The Hartree–Fock weight in GaP, from energy moments

GaP has a bond of 2.10 Å, with z pointing from Ga to P. Ĥ is the Coulomb Hamiltonian of 8 electrons (38 more are frozen) in 9 orbitals: 10σ² 11σ² 5π⁴ of Hartree–Fock (RHF) in cc-pVTZ, and the span of their 5 most occupied MP2 natural virtuals. Its rounded integrals define a finite-basis problem, not the continuum one. Energies are in mEh, with totals counted from E(RHF) = −2263.924 Eh. The Fock levels are 10σ −740 (72% on P), 11σ −425 (66% on Ga), 5π −296 (75% on P), 12σ −11 (55% on P), 6π 143 (69% on Ga) and 2δ 487. Percentages are uncertified weights of orbitals on atoms and, below, of vectors in excitations i → a of the RHF determinant (only the largest are listed).

ψ is the lowest of 1380 ¹A₁ states (in C₂v), with energy E₀. Bound w = |⟨Φ|ψ⟩|², for the RHF determinant Φ, from its Lanczos coefficients a_k (diagonal) and b_k, which encode its energy moments, and a sharp floor under the second level. Bounds are rounded outwards. Widths are taken from the printed bounds; other table entries, intermediate steps and diagnostics use unrounded values.

As exceptions, (V/D)², the share of the variance and the share of the slack come from the printed numbers.

The second ¹A₁ level (93% 5π² → 12σ²), rounded down, is β = 3. A verified Cholesky factorization of Ĥ − β plus a rank-one term proves that only ψ lies below it (this step needs the whole matrix, and is not timed below). So w is Φ's whole weight below 3. These are the heaviest excitations in ψ, each with the norm V and mean energy D of its part of ĤΦ, and the first-order weight (V/D)² (all uncertified):
excitation | coupling V | energy D | (V/D)² | weight in ψ
11σ 5π → 12σ 6π | 152 | 643 | 0.056 | 0.034
5π² → 6π² | 146 | 669 | 0.048 | 0.032
11σ² → 12σ² | 91 | 422 | 0.047 | 0.022
5π² → 2δ² | 153 | 1203 | 0.016 | 0.010
11σ 5π → 6π 2δ | 114 | 974 | 0.014 | 0.0092

Their V² make up 82% of the variance, b₁² = 329.27². With a₁ = 0, Cantelli's inequality gives w ≥ 3²/(3² + 329.27²) ≈ 8.3×10⁻⁵. Next, a₂ = 1049.76, so the Ritz values are 524.88 ∓ √(524.88² + 329.27²) = −94.73 and 1144.49. As E₀ is below the first, averaging (Ĥ − 1144.49)² in Φ gives w ≤ (329.27² + 1144.49²)/1239.22² ≈ 0.924 (Gauss). For the other side, the pivots of the Lanczos matrix minus β start from d₁ = −3, with d₂ = 1049.76 − 3 + 329.27²/3 = 37186.3. Closing the chain with a* = β + b₂²/d₂ = 3 + 521.82²/37186.3 = 10.3 makes β an eigenvalue, with the levels −279.2, 3 and 1336.3 (Gauss–Radau) and the lowest eigenvector (1, −0.8479, 1.5283). No spectrum with these moments has less weight below β (Chebyshev–Markov–Stieltjes), so w ≥ 1/(1 + 0.8479² + 1.5283²) ≈ 0.246.

Repeating this for 10 steps (19 ms to find a_k and b_k), the lowest levels also enclose E₀ (Lehmann, Ritz). The last column uses the uncertified w = 0.8565:
k | a_k | b_k | d_k | a* | E₀ ≥ | E₀ ≤ | w ≥ | w ≤ | width/(1 − w)
1 | 0 | 329 | −3 | −36137 | −36139.7 | 0 | 0 | 1 | 7.0
2 | 1050 | 522 | 37186 | 10 | −279.2 | −94.7 | 0.246 | 0.924 | 4.7
3 | 1626 | 781 | 1616 | 380 | −144.9 | −108.3 | 0.606 | 0.895 | 2.0
4 | 1745 | 962 | 1365 | 680 | −124.3 | −111.9 | 0.754 | 0.882 | 0.89
5 | 1969 | 1098 | 1288 | 939 | −119.0 | −113.5 | 0.807 | 0.874 | 0.47
6 | 1954 | 1062 | 1015 | 1113 | −117.4 | −114.5 | 0.825 | 0.866 | 0.29
7 | 2335 | 896 | 1222 | 660 | −116.4 | −115.1 | 0.839 | 0.860 | 0.15
8 | 2426 | 1035 | 1766 | 609 | −115.73 | −115.30 | 0.8502 | 0.8582 | 0.056
9 | 2227 | 1185 | 1618 | 871 | −115.52 | −115.35 | 0.8541 | 0.8576 | 0.024
10 | 2015 | 1077 | 1144 | 1016 | −115.458 | −115.377 | 0.8553 | 0.8572 | 0.013

At k = 3, 87% of the slack is in the lower bound, whose spectrum puts 0.31 at 3. The true second level has no weight, and the heaviest excited levels have 0.016 at 89 (54% 11σ → 12σ), 0.022 at 176 (39% 11σ 5π → 12σ 6π) and 0.026 at 692 (12% 5π² → 6π²), uncertified. Lowering β to −56 or −92 would leave w ≥ 0.283 or 0.025. Knowing E₀ = −115.41 would give Eckart's w ≥ 3/118.41 ≈ 0.025, and Gordon's w ≤ 1/(1 + (115.41/329.27)²) ≈ 0.891, and then [0.737, 0.873] at k = 2, [0.822, 0.865] at k = 3 and [0.841, 0.861] at k = 4.

Varying Ga–P, with new orbitals each time:
Ga–P | b₁ | a₂ | b₂ | β | w ≥ (Cantelli) | w at k = 2 | w later | heaviest excitation
1.80 Å | 341 | 1090 | 524 | 90 | 0.065 | [0.536, 0.924] | [0.8677, 0.8725] at k = 7 | 3.2% 11σ 5π → 12σ 6π
2.10 Å | 329 | 1050 | 522 | 3 | 8×10⁻⁵ | [0.246, 0.924] | [0.8541, 0.8576] at k = 9 | 3.4% 11σ 5π → 12σ 6π
2.50 Å | 303 | 1047 | 518 | −44 | none | [0.042, 0.933] | [0.8460, 0.8496] at k = 14 | 3.6% 5π² → 6π²
2.80 Å | 287 | 1056 | 516 | −52 | none | [0.011, 0.940] | [0.8363, 0.8402] at k = 17 | 4.8% 5π² → 12σ²

So w falls at each step from 1.80 Å to 2.80 Å.